Where does a potential make the singlet and triplet cross? 6 electrons in 5 orbitals of carbon suboxide with its C4–O5 bond stretched to 1.65 Å

Carbon suboxide (C₃O₂, SMILES O=C=C=C=O, with its heavy atoms numbered from the left), with its C4–O5 bond stretched from 1.16 to 1.65 Å. It lies along z. Bond lengths in Å: C2–C3, C3–C4 1.27. We keep 6 electrons in 5 localized RHF/6-31G* orbitals, and freeze the other 28. Filled in the mean field: 1 = px(O5), 2 = py(O5), 3 = πx(C2–C3–C4). Empty: 4 = σ*(C4–O5), 5 = πx*(C3–C4).
H = Σ h_pq E_pq + ½ Σ (pq|rs) (E_pq E_rs − δ_qr E_ps), where E_pq = a†_p↑ a_q↑ + a†_p↓ a_q↓. It is defined by these rounded integrals, in millihartree, with h_pq = h_qp and (pq|rs) = (qp|rs) = (rs|pq). Any others are small, and are set to zero.
h11 = −2837, h22 = −2837, h33 = −1776, h44 = −2615, h55 = −1726, h13 = −53, h15 = −232, h35 = 152
(11|11) = 715, (11|22) = 646, (11|33) = 201, (11|44) = 619, (11|55) = 312, (22|22) = 715, (22|33) = 199, (22|44) = 619, (22|55) = 302, (33|33) = 458, (33|44) = 249, (33|55) = 412, (44|44) = 697, (44|55) = 393, (55|55) = 515
(12|12) = 34, (13|13) = 5, (14|14) = 31, (15|15) = 43, (24|24) = 31, (25|25) = 3, (34|34) = 5, (35|35) = 99, (45|45) = 25
(11|13) = 8, (11|15) = 113, (11|35) = −52, (22|13) = 8, (22|15) = 96, (22|35) = −49, (33|13) = −6, (33|15) = −43, (33|35) = 46, (44|13) = 16, (44|15) = 66, (44|35) = −80, (55|13) = 17, (55|15) = −42, (55|35) = −62
(12|25) = 8, (13|15) = −4, (13|35) = −20, (14|45) = 4, (15|35) = 6, (34|45) = −9

Add a potential v n4 to H, with v going from 0 to −200, and let H′ = H − 200 n4. For which v is the singlet lower, and for which the triplet? The aim is to cover most of that range with bounds at its two ends alone. Only the symmetries named below are compared. The answer is for this Hamiltonian, not the real molecule. The exact low levels and their states were computed first, by diagonalization. No proof relies on them, but they were used to pose the problem, and help to choose the symmetry, where to start, which bounds to try or keep and when to stop. A ket such as |2u2d0⟩ is the normalized, spin-adapted configuration with those occupations n1, n2, …, where u and d are single electrons that raise and lower the running spin by ½ (Condon–Shortley phases, creators in orbital order). Numbers are shown rounded, so 0.00 need not be exactly zero, and bounds are rounded outwards. Any number whose inputs aren't all shown comes from unrounded values, and a list of the lowest or largest may stop within a tie.

Setting up
¹E₁ ≤ ¹E₂ ≤ … are the levels of H on the 50 singlet configurations of 6 electrons.
Measure energies from ⟨22200|H|22200⟩ = 2h11 + 2h22 + 2h33 + (11|11) + (22|22) + (33|33) + 4(11|22) + 4(11|33) + 4(22|33) − 2(12|12) − 2(13|13) = −2·2837 − 2·2837 − 2·1776 + 715 + 715 + 458 + 4·646 + 4·201 + 4·199 − 2·34 − 2·5 = −8906. The mean field of |22200⟩, F_pq = h_pq + Σ_r n_r [(pq|rr) − ½(pr|rq)], has F11 = −467, F22 = −466, F33 = −523, F44 = 292, F55 = 181 and F13 = −35, with the rest at most 1 in size.
The lowest diagonal energies:
  |22200⟩ at 0
  ⟨2u2d0|H|2u2d0⟩ = F44 − F22 − (22|44) + 2(24|24) = 292 + 466 − 619 + 2·31 = 201 (py(O5) → σ*)
  |u22d0⟩ at 202, |2u20d⟩ at 351, |u220d⟩ at 422
Every term of H conserves the parity of n2 and of n4. ³E₁ ≤ ³E₂ ≤ … are the levels of H on the 12 triplet configurations of 6 electrons with n2 even and n4 odd.
The lowest diagonal energies:
  ⟨u22u0|H|u22u0⟩ = F44 − F11 − (11|44) = 292 + 467 − 619 = 140 (px(O5) → σ*)
  |u2udu⟩ at 529, |u2duu⟩ at 534
¹E′₁ ≤ ¹E′₂ ≤ … are the levels of H′ on the 50 singlet configurations of 6 electrons. In the working for a level of H′, every H and integral refers to H′. The mean field of |22200⟩ in H′ has F11 = −467, F22 = −466, F33 = −523, F44 = 92, F55 = 181 and F13 = −35, with the rest at most 1 in size.
The lowest diagonal energies:
  |22200⟩ at 0
  ⟨2u2d0|H′|2u2d0⟩ = F44 − F22 − (22|44) + 2(24|24) = 92 + 466 − 619 + 2·31 = 1 (py(O5) → σ*)
  |u22d0⟩ at 2
Every term of H′ conserves the parity of n2 and of n4. ³E′₁ ≤ ³E′₂ ≤ … are the levels of H′ on the 12 triplet configurations of 6 electrons with n2 even and n4 odd.
The lowest diagonal energies:
  ⟨u22u0|H′|u22u0⟩ = F44 − F11 − (11|44) = 92 + 467 − 619 = −60 (px(O5) → σ*)
  |u2udu⟩ at 329, |u2duu⟩ at 334, |22uu0⟩ at 366

Second-order estimates
A configuration with coupling r that lies Δ higher should lower a state by the gain √(Δ²/4 + r²) − Δ/2 ≈ r²/Δ. Summed gains steer the work but prove nothing:
  ¹E₁ from |22200⟩: 0 − 10.4 for |22002⟩ (r = 99, Δ = 931) − 1.9 for |20220⟩ (r = 31, Δ = 514) − 3.3 for the rest = −16
  ³E₁ from |u22u0⟩: 140 − 9.6 for |u20u2⟩ (r = 99, Δ = 1015) − 4.8 for |022uu⟩ (r = 52, Δ = 562) − 4.3 for the rest = 121
  ¹E′₁ from |22200⟩: 0 − 10.4 for |22002⟩ (r = 99, Δ = 931) − 7.9 for |20220⟩ (r = 31, Δ = 114) − 9.2 for the rest = −27.5
  ³E′₁ from |u22u0⟩: −60 − 9.6 for |u20u2⟩ (r = 99, Δ = 1015) − 4.8 for |022uu⟩ (r = 52, Δ = 562) − 4.3 for the rest = −79

So try to prove ³E₁ − ¹E₁ > 0, which takes a lower bound on ³E₁ and an upper bound on ¹E₁.

A trial state for ¹E₁
Let ψ be the normalized lowest state in a trial space of selected configurations, with the mean μ (an upper bound), the residual r = (H − μ)ψ and the variance σ² = |r|². Select |22200⟩. Then μ = 0.0 and σ² = 13700.

A lower bound on ³E₁
Gershgorin's theorem, with positive weights w, comes from a square (w_g c_f ± w_f c_g)² in the amplitudes of each two coupled configurations. Outside a chosen model space, it puts H above the diagonal matrix G_f = H_ff − R_f/w_f, with R_f = Σ |H_fg| w_g over the others outside. If the model space has m configurations, then by min-max level m + 1 is at least the lowest row G_f.
Take an empty model space. Equal weights give:
  |u22u0⟩: 140 − (99 to |u20u2⟩ + 52 to |022uu⟩ + 37 to |u2uud⟩ + 69 to 7 others) = −117
  |u2udu⟩: 529 − (63 to |u20u2⟩ + 43 to |u2uud⟩ + 31 to |22uu0⟩ + 32 to 6 others) = 360
  |22uu0⟩: 566 − (117 to |220uu⟩ + 101.6 to |u2uud⟩ + 87.7 to |u2duu⟩ + 106 to 6 others) = 154
The other nine rows are at least 194. So ³E₁ ≥ −117. No weights can lift every row above a configuration's second-order energy, the lowest root of t = H_ff − Σ H_fg²/(H_gg − t), since each neighbour g needs w_g ≥ |H_fg| w_f/(H_gg − t). The lowest root, for |u22u0⟩, is t = 140 − 99²/(1155 − t) − 52²/(702 − t) − 37²/(658 − t) − … = 122. To reach a target t, start at w = 1 and keep raising each weight to the first whole number above R_f/(H_ff − t).
Try the target t = 1. One row falls short, needing 257/139 = 1.8 for |u22u0⟩. The weights settle at 2 for |u22u0⟩; 1 elsewhere. For example:
  |u22u0⟩: 140 − (99 to |u20u2⟩ + 52 to |022uu⟩ + 105.6 to 8 others)/2 = 12
So ³E₁ ≥ 1.

Hence ³E₁ − ¹E₁ ≥ 1 + 0 = 1, which is above 0.

So try to prove ¹E′₁ − ³E′₁ > 0, which takes a lower bound on ¹E′₁ and an upper bound on ³E′₁.

A trial state for ³E′₁
Select |u22u0⟩. Then μ = −60.0 and σ² = 14900.

A lower bound on ¹E′₁
Take an empty model space. Equal weights give:
  |22200⟩: 0 − (99 to |22002⟩ + 43 to |02202⟩ + 31 to |20220⟩ + 49 to 5 others) = −222
  |2u2d0⟩: 1 − (99 to |2u0d2⟩ + 43 to |0u2d2⟩ + 33 to |uu2dd⟩ + 92 to 5 others) = −266
  |20220⟩: 114 − (99 to |20022⟩ + 80.6 to |u022d⟩ + 74.95 to |20u2d⟩ + 141.5 to 5 others) = −282.05
The other 47 rows are at least −249. So ¹E′₁ ≥ −283. The lowest root, for |22200⟩, is t = 0 − 99²/(931 − t) − 31²/(114 − t) − 31²/(116 − t) − … = −25.
Try the target t = −59. Six rows fall short, the worst needing 222/59 = 3.8 for |22200⟩, 266.6/60 = 4.4 for |2u2d0⟩ and 251/61 = 4.1 for |u22d0⟩. The weights settle at 7 for |22200⟩ and |u22d0⟩; 5 for |2u2d0⟩; 4 for |20220⟩ and |02220⟩; 3 for |ud220⟩; 2 for |22ud0⟩, |u2dud⟩, |u2udd⟩ and |u20d2⟩; 1 elsewhere. For example:
  |22200⟩: 0 − (31·4 to |20220⟩ + 31·4 to |02220⟩ + 160 to 6 others)/7 = −58
  |u22d0⟩: 2 − (99·2 to |u20d2⟩ + 28·2 to |u2udd⟩ + 166 to 7 others)/7 = −58
So ¹E′₁ ≥ −59.

Hence ¹E′₁ − ³E′₁ ≥ −59 + 60 = 1, which is above 0.

Between the ends
A lowest level is the least of many means that are linear in v, so it's concave, and lies above the chord between its lower bounds at the two ends. Each trial state's mean is a line above it. So each spin is lower as far as its line stays under the other's chord.

A lower bound on ¹E₁
Take an empty model space. Equal weights give:
  |22200⟩: 0 − (99 to |22002⟩ + 43 to |02202⟩ + 31 to |20220⟩ + 49 to 5 others) = −222
  |2u2d0⟩: 201 − (99 to |2u0d2⟩ + 43 to |0u2d2⟩ + 33 to |uu2dd⟩ + 92 to 5 others) = −66
The other 48 rows are at least −49. So ¹E₁ ≥ −222.

A lower bound on ³E′₁
Take an empty model space. Equal weights give:
  |u22u0⟩: −60 − (99 to |u20u2⟩ + 52 to |022uu⟩ + 37 to |u2uud⟩ + 69 to 7 others) = −317
  |u2udu⟩: 329 − (63 to |u20u2⟩ + 43 to |u2uud⟩ + 31 to |22uu0⟩ + 32 to 6 others) = 160
  |22uu0⟩: 366 − (117 to |220uu⟩ + 101.6 to |u2uud⟩ + 87.7 to |u2duu⟩ + 106 to 6 others) = −46
The other nine rows are at least −6. So ³E′₁ ≥ −317.

The lines and chords
The trial state for ¹E₁ has ⟨n4⟩ ≥ 0, so its line runs from 0 to at most 0 − 0·200 = 0, while the triplet's chord runs from 1 to −317. They meet 1/(1 + 317) of the way along, so the singlet is lower from v = 0 to −0.6.
The trial state for ³E′₁ has ⟨n4⟩ ≤ 1, so its line runs from −60 to at most −60 + 200 = 140, while the singlet's chord runs from −59 to −222. They meet 1/(1 + 362) of the way along, so the triplet is lower from v = −200 to −199.5. The most slack is 222 in the window on ¹E₁, 120.3 below the second-order estimate of ³E₁ and 257 in the window on ³E′₁.

A lower bound on ¹E₂
Bounds on ¹E₂, ¹E₃, ¹E₄ and ¹E₅ were sought with four model spaces from a greedy search, and the one below was picked for a wide gap, favouring fewer states to follow.
Take |22200⟩ as the model space. Equal weights give:
  |2u2d0⟩: 201 − (99 to |2u0d2⟩ + 43 to |0u2d2⟩ + 33 to |uu2dd⟩ + 92 to 5 others) = −66
  |u22d0⟩: 202 − (99 to |u20d2⟩ + 44 to |022ud⟩ + 28.2 to |u2udd⟩ + 79.3 to 6 others) = −48.5
The other 47 rows are at least 75. So ¹E₂ ≥ −66. The lowest root, for |2u2d0⟩, is t = 201 − 99²/(1197 − t) − 33²/(696 − t) − 28²/(566 − t) − … = 183. The true limit for weights is 172 (computed), the lowest level outside the model space if every coupling is made negative.
Take the target t = 160, which bisection finds to be the highest multiple of 20 that weights of up to 99 reach. Five rows fall short, the worst needing 267/41 = 6.5 for |2u2d0⟩, 251/42 = 6.0 for |u22d0⟩ and 347/262 = 1.3 for |u220d⟩. The weights settle at 16 for |2u2d0⟩ and |u22d0⟩; 2 to 3 for 13 more; 1 elsewhere. For example:
  |2u2d0⟩: 201 − (99·3 to |2u0d2⟩ + 28.3·3 to |2udud⟩ + 251 to 6 others)/16 = 161
  |u22d0⟩: 202 − (99·3 to |u20d2⟩ + 44·2 to |022ud⟩ + 249 to 7 others)/16 = 162
So ¹E₂ ≥ 160. If the first level is E and the second is at least β > μ, then ⟨(H − E)(H − β)⟩ ≥ 0 gives Temple's bound E ≥ μ − σ²/(β − μ), whose last term is the loss. With β = 160, ¹E₁ ≥ 0.0 − 13700/160 = −86.

Improving the trial state for ¹E₁
Each addition cancels its share of σ², but brings new residuals.
Candidates to add:
  |22002⟩ (πx² → πx*²): r = 99, Δ = 931, gain 10, share 72%
  |20220⟩: r = 31, Δ = 514, gain 1.9, share 7%
  |02220⟩: r = 31, Δ = 516, gain 1.9, share 7%
  |02202⟩ (px(O5)² → πx*²): r = 43, Δ = 1364, gain 1.4, share 13.5%
This step's goal is to bring the trial state's own window on ¹E₁ below 5.9. Steps of fewer configurations were tried first, but the best of each size falls short of that. Add them all. Then μ = −14.99 and σ² = 520. So ¹E₁ ≥ −14.99 − 520/175 = −17.97.

A lower bound on ³E₂
Bounds on ³E₂, ³E₃, ³E₄ and ³E₅ were sought with four model spaces from a greedy search, and the one below was picked for a wide gap, favouring fewer states to follow.
Take |u22u0⟩ as the model space. Equal weights give:
  |u2udu⟩: 529 − (63 to |u20u2⟩ + 43 to |u2uud⟩ + 31 to |22uu0⟩ + 30 to 5 others) = 362
  |u2duu⟩: 534 − (102 to |u20u2⟩ + 88 to |22uu0⟩ + 61.5 to |02uu2⟩ + 77.5 to 5 others) = 205
  |22uu0⟩: 566 − (117 to |220uu⟩ + 101.6 to |u2uud⟩ + 87.7 to |u2duu⟩ + 87 to 5 others) = 172.7
The other eight rows are at least 238. So ³E₂ ≥ 172. The lowest root, for |22uu0⟩, is t = 566 − 88²/(534 − t) − 102²/(658 − t) − 117²/(1127 − t) − … = 422. The true limit for weights is 352 (computed).
Take the target t = 340, which bisection finds to be the highest multiple of 20 that weights of up to 20 reach. Three rows fall short, needing 329/194 = 1.7 for |u2duu⟩, 393/226 = 1.7 for |22uu0⟩ and 419/318 = 1.3 for |u2uud⟩. The weights settle at 13 for |u2duu⟩ and |22uu0⟩; 10 for |u2uud⟩; 7 for |u2udu⟩; 5 for |u20u2⟩; 3 for |220uu⟩ and |02uu2⟩; 2 for |022uu⟩; 1 elsewhere. For example:
  |u2duu⟩: 534 − (87.7·13 to |22uu0⟩ + 102·5 to |u20u2⟩ + 733 to 6 others)/13 = 351
  |22uu0⟩: 566 − (88·13 to |u2duu⟩ + 102·10 to |u2uud⟩ + 738 to 6 others)/13 = 343
So ³E₂ ≥ 340.

A trial state for ³E₁
Select |u22u0⟩. Then μ = 140.0 and σ² = 14900. With β = 340, ³E₁ ≥ 140.0 − 14900/200 = 65.
Candidates to add:
  |220uu⟩: r = −20, Δ = 987, gain 0.41, share 3%
  |u2uud⟩ (πx → πx*): r = 37, Δ = 518, gain 2.6, share 9%
  |u20u2⟩ (πx² → πx*²): r = 99, Δ = 1015, gain 9.6, share 66%
  |022uu⟩ (px(O5) → πx*): r = 52, Δ = 562, gain 4.8, share 18%
This step's goal is to bring the trial state's own window on ³E₁ below 5.9. Steps of fewer configurations were tried first, but the best of each size falls short of that. Add |220uu⟩, |u20u2⟩ and |022uu⟩, the best three of these for the window. Then μ = 124.6 and σ² = 1040. So ³E₁ ≥ 124.6 − 1040/215 = 119.7. Choosing by gain gives μ = 124.5, σ² = 1090, ³E₁ ≥ 119.4.

A lower bound on ³E′₂
Bounds on ³E′₂, ³E′₃, ³E′₄ and ³E′₅ were sought with four model spaces from a greedy search, and the one below was picked for a wide gap, favouring fewer states to follow.
Take |u22u0⟩ as the model space. Equal weights give:
  |u2udu⟩: 329 − (63 to |u20u2⟩ + 43 to |u2uud⟩ + 31 to |22uu0⟩ + 30 to 5 others) = 162
  |u2duu⟩: 334 − (102 to |u20u2⟩ + 88 to |22uu0⟩ + 61.5 to |02uu2⟩ + 77.5 to 5 others) = 5
  |22uu0⟩: 366 − (117 to |220uu⟩ + 101.6 to |u2uud⟩ + 87.7 to |u2duu⟩ + 87 to 5 others) = −27.3
The other eight rows are at least 38. So ³E′₂ ≥ −28. The lowest root, for |22uu0⟩, is t = 366 − 88²/(334 − t) − 102²/(458 − t) − 117²/(927 − t) − … = 222. The true limit for weights is 152 (computed).
Take the target t = 140, which bisection finds to be the highest multiple of 20 that weights of up to 99 reach. Three rows fall short, needing 329/194 = 1.7 for |u2duu⟩, 393/226 = 1.7 for |22uu0⟩ and 419/318 = 1.3 for |u2uud⟩. The weights settle at 13 for |u2duu⟩ and |22uu0⟩; 10 for |u2uud⟩; 7 for |u2udu⟩; 5 for |u20u2⟩; 3 for |220uu⟩ and |02uu2⟩; 2 for |022uu⟩; 1 elsewhere. For example:
  |u2duu⟩: 334 − (87.7·13 to |22uu0⟩ + 102·5 to |u20u2⟩ + 733 to 6 others)/13 = 151
  |22uu0⟩: 366 − (88·13 to |u2duu⟩ + 102·10 to |u2uud⟩ + 738 to 6 others)/13 = 143
So ³E′₂ ≥ 140. With β = 140, ³E′₁ ≥ −60.0 − 14900/200 = −135.

Improving the trial state for ³E′₁
Candidates to add:
  |220uu⟩: r = −20, Δ = 987, gain 0.41, share 3%
  |u2uud⟩ (πx → πx*): r = 37, Δ = 518, gain 2.6, share 9%
  |u20u2⟩ (πx² → πx*²): r = 99, Δ = 1015, gain 9.6, share 66%
  |022uu⟩ (px(O5) → πx*): r = 52, Δ = 562, gain 4.8, share 18%
This step's goal is to bring the trial state's own window on ³E′₁ below 5.9. Steps of fewer configurations were tried first, but the best of each size falls short of that. Add |220uu⟩, |u20u2⟩ and |022uu⟩, the best three of these for the window. Then μ = −75.4 and σ² = 1040. So ³E′₁ ≥ −75.4 − 1040/215 = −80.3. Choosing by gain gives μ = −75.5, σ² = 1090, ³E′₁ ≥ −80.6.

Between the ends
The trial state for ¹E₁ has ⟨n4⟩ ≥ 0.011, so its line runs from −14.99 to at most −14.99 − 0.011·200 = −17.19, while the triplet's chord runs from 119.7 to −80.3. They meet 134.7/(134.7 + 63.1) of the way along, so the singlet is lower from v = 0 to −136.1.
The trial state for ³E′₁ has ⟨n4⟩ ≤ 1, so its line runs from −75.4 to at most −75.4 + 200 = 124.6, while the singlet's chord runs from −59 to −17.97. They meet 16.4/(16.4 + 142.6) of the way along, so the triplet is lower from v = −200 to −179.4.

Result
So they cross between v = −136.1 and −179.4, and nowhere else in the range. Diagonalization gives a crossing at v = −141.9 (computed).